Diffusion coefficient of a lattice gas whose particles have two internal states

Each site of an infinite chain is empty (0) or holds one particle, in state X or Y. Strings of adjacent sites change at these rates:
X0 ⇌ 0X: 2 both ways
XY ⇌ YX: 1 both ways
X0 ⇌ 0Y: 1/4 forward, 1/8 back
0X ⇌ Y0: 1/4 forward, 1/8 back
In equilibrium the sites are independent, and 0, X, Y have probabilities 1/4, 1/4, 1/2. Particles are conserved, so there is no gap: if nothing else is conserved, hydrodynamics predicts that a wave of small wave number k relaxes at the rate Dk². Bound the Green–Kubo coefficient D.

Bounds are rounded outwards (lower ones down, upper ones up). Percentages come from the printed bounds, and the one after “at least” is rounded down.

The density is 3/4, and the particle number's variance per site is χ = 3/16. By the Varadhan–Spohn formula, Dχ is the infimum of ΣPc(d + δG)². The sum is over the forward moves, of probability P, rate c and particle displacement d, and δG is the change in any weighted count G of local patterns. G = 0 gives Dχ ≤ (1/16)(2) + (1/16)(1/4) + (1/16)(1/4) = 5/32, so D ≤ 5/6.

Upper bounds. Let N count a pattern, with * for any site. Scaling one count optimally removes b²/A, where b = ΣPc·d·δG and A = ΣPc·δG². For G = N(XY) − N(YX), the flux Pc splits by (d, δG), apart from (0, 0), as (−1, −1): 3/512, (−1, 0): 1/128, (−1, 1): 1/512, (0, −2): 1/128, (0, −1): 3/64, (1, −1): 1/512, (1, 0): 5/128, (1, 1): 35/512, (1, 2): 1/32. The distinct gains from a pattern of up to 3 sites that contains no 0, alone or less its mirror image:
G | b | A | D ≤
N(XY) | 17/256 | 17/128 | 0.6563
N(XXY) | 17/1024 | 211/4096 | 0.8048
N(XYY) | 17/512 | 77/1024 | 0.7552
N(XY) − N(YX) | 17/128 | 9/32 | 0.4989
N(XXY) − N(YXX) | 17/512 | 117/2048 | 0.7305
N(XYY) − N(YYX) | 17/256 | 63/512 | 0.6422
Together, N(XY) − N(YX) and N(X*Y) − N(Y*X) have A = [[72,−30], [−30,63]]/256 and b = (17/128, 0). The weights −A⁻¹b = (−119/202, −85/303) remove b·A⁻¹b, and give D ≤ 0.4161.

Lower bounds. Take other reversible rates a, of either sign, on the same moves, such that forward minus backward rates in a window equal h(window less its last site) − h(window less its first). Then ΣPa·δG = 0 for every G, and Cauchy–Schwarz gives Dχ ≥ (ΣPad)²/Σ(Pa²/c).
With each rule padded to 2 sites, take a = 3 for X0→0X, 4 for XY→YX, 2 for X0→0Y, −2 for 0X→Y0. Then h = 5[X] + [Y], where brackets test a pattern. So Dχ ≥ (7/16)²/(137/32), and D ≥ 98/411.
With each rule padded to 4 sites, take a = 9 for 0X00→00X0, 6 for 0X0X→00XX, 6 for 0X0Y→00XY, 6 for XX00→X0X0, 3 for XX0X→X0XX, 3 for XX0Y→X0XY, 6 for YX00→Y0X0, 3 for YX0X→Y0XX, 3 for YX0Y→Y0XY, 4 for 0XY0→0YX0, 4 for 0XYX→0YXX, 4 for 0XYY→0YXY, 4 for XXY0→XYX0, 4 for XXYX→XYXX, 4 for XXYY→XYXY, 4 for YXY0→YYX0, 4 for YXYX→YYXX, 4 for YXYY→YYXY, 2 for 0X00→00Y0, 4 for 0X0X→00YX, 4 for 0X0Y→00YY, 2 for XX0X→X0YX, 2 for XX0Y→X0YY, 2 for YX0X→Y0YX, 2 for YX0Y→Y0YY, −2 for 00X0→0Y00, −4 for X0X0→XY00, −2 for X0XX→XY0X, −2 for X0XY→XY0Y, −4 for Y0X0→YY00, −2 for Y0XX→YY0X, −2 for Y0XY→YY0Y, and otherwise 0. Then h = 11[*X*] − 5[*XX] − 5[*XY] + [*Y*] + [*YX] + [*YY] + [X*X] + [X*Y] − 5[XX*] + 4[XXX] + 4[XXY] + [XY*] − 2[XYX] − 2[XYY] + [Y*X] + [Y*Y] − 5[YX*] + 4[YXX] + 4[YXY] + [YY*] − 2[YYX] − 2[YYY]. So Dχ ≥ (17/32)²/(1405/256), and D ≥ 0.2742.

Optimizing over all patterns, or all such rates, within a window:
sites | independent choices of a | D ≥ | D ≤ | seconds
2 | 2 | 0.2386 | 0.4989 | <0.01
3 | 2 | 0.2386 | 0.4084 | 0.01
4 | 8 | 0.2751 | 0.3715 | 0.2
5 | 16 | 0.2788 | 0.3545 | 1
6 | 54 | 0.2971 | – | 0.6

So 0.2971 ≤ D ≤ 0.3545, a width of 16% of the upper bound. The uncorrelated estimate G = 0 is too high by at least 135%. With the same rates at other densities (a on 5 sites, G on 4):
density | bound from G = 0 | D ≥ | D ≤
1/4 | 0.8334 | 0.6502 | 0.6824
1/2 | 0.8334 | 0.4648 | 0.5286
9/10 | 0.8334 | 0.1669 | 0.2753
27/28 | 0.8334 | 0.1189 | 0.2335